Temple and Lehmann bounds for the Debye-screened Cornell potential for strangeonium in the s wave

In the continuum in three dimensions, H = −2∇² + V(r), in GeV and GeV⁻¹, for two quarks of mass 0.5, with V(r) = −0.5e^(−0.4r)/r + 0.5(1 − e^(−0.4r)). Bound the lowest level E with ℓ = 0, using N-term polynomials in r times r e^(−0.175r) or in r² times r e^(−0.005r²) as reduced radial functions. Errors are relative to the binding energy below V(∞) = 0.5.

Bounds are rounded outwards (lower ones down, upper ones up). Errors and the gap come from the printed numbers.

Temple's bound, E ≥ ⟨H⟩ − σ²/(ρ − ⟨H⟩) with σ² = ⟨H²⟩ − ⟨H⟩², follows from (H − E)(H − ρ) ≥ 0. It needs a ρ above ⟨H⟩ and no higher than the rest of this sector's spectrum. Bargmann's limit on the number of levels, ∫ r max(0.5 − V, 0) dr/2 ≈ 2.187, doesn't exclude a second one, but a validated node count does, so ρ = 0.5. For reference, node counting gives 0.49027766 < E < 0.49027767. The tables give the N-term Ritz upper bound, that state's variance and Temple bound, and Lehmann's lower bound. Brackets give errors from the middle of the node count's interval.

For u = r e^(−0.175r), Hu/u = 0.7/r + 0.43875 − 0.5e^(−0.4r)/r − 0.5e^(−0.4r). ⟨1/r⟩ = 7/40 = 0.175, ⟨e^(−0.4r)/r⟩ = 343/9000 ≈ 0.038111111 and ⟨e^(−0.4r)⟩ = 343/3375 ≈ 0.10162963, so ⟨H⟩ ≈ 0.49137963. The square is 0.49/r² + 0.61425/r + 0.1925015625 − 0.7e^(−0.4r)/r² − 1.13875e^(−0.4r)/r − 0.43875e^(−0.4r) + 0.25e^(−0.8r)/r² + 0.5e^(−0.8r)/r + 0.25e^(−0.8r), so ⟨H²⟩ ≈ 0.03001250 + 0.10749375 + 0.19250156 − 0.02000833 − 0.04339903 − 0.04459000 + 0.00466033 + 0.00810491 + 0.00704775 ≈ 0.24182344 and σ² ≈ 0.00036950. Temple subtracts 0.00036950/0.0086204 ≈ 0.04286.
With u normalized and ru added, the matrices of 1, H and H² are S ≈ [[1, 8.57143], [8.57143, 97.9592]], H ≈ [[0.49138, 4.20664], [4.20664, 49.6923]] and G ≈ [[0.241823, 2.06451], [2.06451, 25.683]]. From the unrounded entries, Ritz's equation is λ² − 1.049972λ + 0.2744798 ≈ 0. Lehmann's bound, the best Temple bound in the span, is the root below ρ of det(G − ρH − λ(H − ρS)), here λ² − 1.299387λ + 0.3825325 ≈ 0.
N | Ritz | its σ² | its Temple bound | Lehmann
1 | 0.49138 (11%) | 0.0003695 | 0.4485 (430%) | 0.4485 (430%)
2 | 0.49137 (11%) | 0.000355 | 0.4502 (412%) | 0.4507 (407%)
3 | 0.49042 (1.5%) | 0.000893 | 0.3972 (957%) | 0.4528 (385%)
4 | 0.4903423 (0.66%) | 0.0005219 | 0.4363 (555%) | 0.4755 (152%)
6 | 0.490305 (0.28%) | 0.000240 | 0.4655 (255%) | 0.48633 (41%)
8 | 0.4902843 (0.068%) | 0.0000610 | 0.48400 (65%) | 0.48957 (7.3%)
At N = 8 (50 ms), the Ritz state's innermost 1% of probability carries 90% of σ², and its outermost 1% carries under 1%.

For u = r e^(−0.005r²), Hu/u = 0.56 − 0.0002r² − 0.5e^(−0.4r)/r − 0.5e^(−0.4r). ⟨r²⟩ = 150, ⟨e^(−0.4r)/r⟩ ≈ 0.0106796 and ⟨e^(−0.4r)⟩ ≈ 0.0418028, so ⟨H⟩ ≈ 0.503759. The square is 0.3136 − 0.000224r² + 0.00000004r⁴ − 0.56e^(−0.4r)/r − 0.56e^(−0.4r) + 0.0002r e^(−0.4r) + 0.0002r²e^(−0.4r) + 0.25e^(−0.8r)/r² + 0.5e^(−0.8r)/r + 0.25e^(−0.8r), so ⟨H²⟩ ≈ 0.3136000 − 0.0336000 + 0.0015000 − 0.0059806 − 0.0234095 + 0.0000464 + 0.0003264 + 0.0006850 + 0.0016192 + 0.0018664 ≈ 0.256653 and σ² ≈ 0.002880. As ⟨H⟩ isn't below ρ, there is no lower bound yet.
Adding r²u gives S ≈ [[1, 150], [150, 37500]], H ≈ [[0.503759, 75.5679], [75.5679, 19501.5]] and G ≈ [[0.256653, 38.1931], [38.1931, 10189.6]]. From the unrounded entries, Ritz's equation is λ² − 1.04814λ + 0.274235 ≈ 0.
N | Ritz | its σ² | its Temple bound | Lehmann
1 | 0.5038 (139%) | 0.00288 | none | none
2 | 0.5038 (139%) | 0.00288 | none | none
3 | 0.49786 (78%) | 0.00289 | −0.86 (13900%) | −0.76 (12900%)
4 | 0.49761 (75%) | 0.003196 | −0.84 (13700%) | −0.72 (12400%)
6 | 0.495191 (51%) | 0.003428 | −0.218 (7290%) | −0.067 (5730%)
8 | 0.49386 (37%) | 0.00353 | −0.082 (5890%) | 0.082 (4200%)
At N = 8 (1.4 s), the Ritz state's innermost 1% of probability carries 68% of σ², and its outermost 1% carries under 1%.

With ρ = 0.5, the tables give at best 0.48957 ≤ E ≤ 0.4902843, a gap of 7.3%.